Moment hierarchy for the spin-1/2 anisotropic XY model on the rhombus-decorated trellis lattice, J = (1, 1, 1), η = 0.5

Spins 1/2 with Pauli matrices X, Y, Z sit on the infinite trellis lattice with every bond replaced by two paths of two bonds. Its 2D cell has twelve sites (A1, A2, B1 to B4, C1 to C4, D1, D2), and B1(1,0) is B1 shifted by (1,0) cells. Each cell's 20 bonds form three symmetry classes:
class 1, J₁ = 1: A1–B1, A1–B1(1,0), A1–B2, A1–B2(−1,0), A2–B3, A2–B3(1,0), A2–B4, A2–B4(1,0) (making one-dimensional strands)
class 2, J₂ = 1: A1–C1, A1–C2, A1–C3, A1–C4(1,0), A2–C1(−1,0), A2–C2, A2–C3, A2–C4 (making one-dimensional strands)
class 3, J₃ = 1: A1–D1(0,1), A1–D2(0,1), A2–D1, A2–D2 (making squares)
H = Σ J (XᵢXⱼ + η YᵢYⱼ) counts each bond once, with η = 0.5. Bound the ground-state energy per site, e.

Bounds and proved ranges are rounded outwards (lower ends down, upper ends up). Gaps and percentages come from the printed numbers.

Let x₁, x₂, x₃ be the means of ⟨XX⟩ over each class and y₁, y₂, y₃ those of ⟨YY⟩ over each class. Then e = (2/3)x₁ + (2/3)x₂ + (1/3)x₃ + (1/3)y₁ + (1/3)y₂ + (1/6)y₃. Squares give a first bound. Products are symmetrized, so that anticommuting strings cancel, and a string outside H is bounded by ±1.
Call A1 site 0 and B1, B2, B1(1,0), B2(−1,0), C1, C2, C3, C4(1,0), D1(0,1), D2(0,1) sites 1 to 10, with T₁ = X₀X₁+X₀X₂+X₀X₃+X₀X₄, T₂ = X₀X₅+X₀X₆+X₀X₇+X₀X₈, T₃ = X₀X₉+X₀X₁₀, T₄ = Y₀Y₁+Y₀Y₂+Y₀Y₃+Y₀Y₄, T₅ = Y₀Y₅+Y₀Y₆+Y₀Y₇+Y₀Y₈ and T₆ = Y₀Y₉+Y₀Y₁₀. For V = 11.1 + T₁ + T₂ + T₃ + 0.5 T₄ + 0.5 T₅ + 0.5 T₆,
  0 ≤ V² = 123.21 + 22.2 T₁ + 22.2 T₂ + 22.2 T₃ + 11.1 T₄ + 11.1 T₅ + 11.1 T₆ + T₁² + 2T₁T₂ + 2T₁T₃ + T₁T₄ + T₁T₅ + T₁T₆ + T₂² + 2T₂T₃ + T₂T₄ + T₂T₅ + T₂T₆ + T₃² + T₃T₄ + T₃T₅ + T₃T₆ + 0.25 T₄² + 0.5 T₄T₅ + 0.5 T₄T₆ + 0.25 T₅² + 0.5 T₅T₆ + 0.25 T₆².
On average T₁ = 4x₁, T₂ = 4x₂, T₃ = 2x₃, T₄ = 4y₁, T₅ = 4y₂, T₆ = 2y₃, T₁² ≤ 16, T₁T₂ ≤ 16, T₁T₃ ≤ 8, T₁T₄ ≤ 4, T₁T₅ = 0, T₁T₆ = 0, T₂² ≤ 16, T₂T₃ ≤ 8, T₂T₄ = 0, T₂T₅ ≤ 4, T₂T₆ = 0, T₃² ≤ 4, T₃T₄ = 0, T₃T₅ = 0, T₃T₆ ≤ 2, T₄² ≤ 16, T₄T₅ ≤ 16, T₄T₆ ≤ 8, T₅² ≤ 16, T₅T₆ ≤ 8 and T₆² ≤ 4, so 88.8 x₁ + 88.8 x₂ + 44.4 x₃ + 44.4 y₁ + 44.4 y₂ + 22.2 y₃ ≥ −258.21.
Multiplying by 0.007508 gives e ≥ −1.93865 + R, with the remainder R = −0.00005 x₁ − 0.00005 x₂ − 0.00003 x₃ − 0.00003 y₁ − 0.00003 y₂ − 0.00002 y₃ (rounded away from zero). Since x₁ ≤ 1, x₂ ≤ 1, x₃ ≤ 1, y₁ ≤ 1, y₂ ≤ 1 and y₃ ≤ 1, R ≥ −0.00021. So e ≥ −1.9389.

Any state bounds e from above. These repeat a unit along the given cell vectors, perhaps with commuting or disjoint gates on top, so that interval arithmetic can evaluate them on the infinite lattice.
optimized unit | repeated by | e ≤
twelve unentangled spins | (1,0) (0,1) | −1.6666
twelve spins with 20 commuting gates exp(−iθSᶻSᶻ), one a bond, in local axes | (1,0) (0,1) | −1.6875
one 12-site cluster | (1,0) (0,1) | −1.6793
one 13-site and one 11-site cluster joined by four 4-site gates | (1,0) (1,−2) | −1.6851

The matrix ⟨P†Q⟩ over any list of operators is positive semidefinite in every state. A ground state averaged over symmetries keeps its energy, so entries can be equated under translations and 8 point operations, and many vanish or coincide by spin symmetries and time reversal. Optimizing over the remaining entries, or moments, is a semidefinite program, whose dual certificate is verified in interval arithmetic. Lists are centred on A1, B1, C1 and D1, with 1 included, and reach is the sum of an operator's sites' distances from the centre, in bonds. For example, with A1, B1, C1, D1(0,1) as sites 0 to 3, the matrix's real part includes
P \ Q | X₀ | X₁ | X₂ | iZ₀Y₂ | iZ₀Y₃
X₀ | 1 | x₁ | x₂ | y₂ | y₃
X₁ | x₁ | 1 | ⟨X₁X₂⟩ | 0 | 0
X₂ | x₂ | ⟨X₁X₂⟩ | 1 | −⟨Z₀Z₂⟩ | 0
iZ₀Y₂ | y₂ | 0 | −⟨Z₀Z₂⟩ | 1 | ⟨Y₂Y₃⟩
iZ₀Y₃ | y₃ | 0 | 0 | ⟨Y₂Y₃⟩ | 1

rung | operators added (how many at each centre) | moments | e ≥ | relative gap to −1.6875 | seconds
1 | X, Y, Z to reach 1 (33+9+9+9); H's own bond strings to reach 1 (20+4+4+4) | 63 | −1.8634 | 10% | <0.1
2 | X, Y, Z to reach 4 (180+213+198+228); H's own bond strings to reach 3 (40+40+40+40) | 1080 | −1.8634 | 10% | 1
3 | other Pauli strings on bonds to reach 1 (70+14+14+14) | 1166 | −1.6897 | 0.13% | 2
4 | X, Y, Z to reach 7 (657+510+486+534); other Pauli strings on bonds to reach 3 (140+140+140+140) | 3759 | −1.6896 | 0.12% | 31

Starting from rung 3's −1.6897, each group of operators is either dropped or extended by one shell, and the extensions' gains were used to choose rung 4:
operators | e ≥ if dropped | next reach (how many) | moments | e ≥ if extended
X, Y, Z | −1.6920 | 5 (360+249+234+264) | 1553 | −1.6896
H's own bond strings | −1.6897 | 5 (120+72+72+72) | 1930 | −1.6897
other Pauli strings on bonds | −1.8634 | 3 (140+140+140+140) | 2337 | −1.6896
Dropping other Pauli strings on bonds costs most, 0.1737 or 7895% of that rung's gap.

Rung 4 raises the −1.9389 worked out above to −1.6896, with a separate certificate that isn't printed. So −1.6896 ≤ e ≤ −1.6875. Minimizing and maximizing a mean under rung 3 and e ≤ −1.6875 bounds it too.
symmetry-averaged mean | rung 4, uncertified | best trial state | proved range
x₁ | −0.984 | −0.987 | −0.993 to −0.971
x₂ | −0.984 | −0.987 | −0.993 to −0.971
x₃ | −0.984 | −0.987 | not run
y₁ | −0.059 | −0.050 | not run
y₂ | −0.059 | −0.050 | not run
y₃ | −0.059 | −0.050 | −0.100 to −0.021
XX on A1–A2 (2 steps) | 0.970 | not run | 0.942 to 0.987
XX on A1–A1(1,0) (2 steps) | 0.970 | not run | 0.943 to 0.987
XX on A1–C4 (3 steps) | −0.981 | not run | −0.992 to −0.962
XX on A1–B3(1,0) (3 steps) | −0.981 | not run | not run
XX on A1–A2(1,1) (4 steps) | 0.969 | not run | not run

At other values of η, rung 3 and a state with commuting gates, its repeating unit and angles chosen afresh for each row, give these bounds, beside some of the rung's uncertified means:
η | e ≥ | e ≤ | relative gap | y₁ | y₂ | y₃ | XX on A1–A2
−0.1 | −1.6676 | −1.6674 | 0.012% | 0.01 | 0.01 | 0.01 | 1.00
0.1 | −1.6676 | −1.6674 | 0.012% | −0.01 | −0.01 | −0.01 | 1.00
0.3 | −1.6746 | −1.6741 | 0.030% | −0.03 | −0.03 | −0.03 | 0.99
0.7 | −1.7159 | −1.7077 | 0.48% | −0.10 | −0.10 | −0.10 | 0.93
0.9 | −1.7629 | −1.7347 | 1.6% | −0.20 | −0.20 | −0.20 | 0.81
1.3 | −2.2475 | −2.2311 | 0.74% | −0.94 | −0.94 | −0.94 | 0.03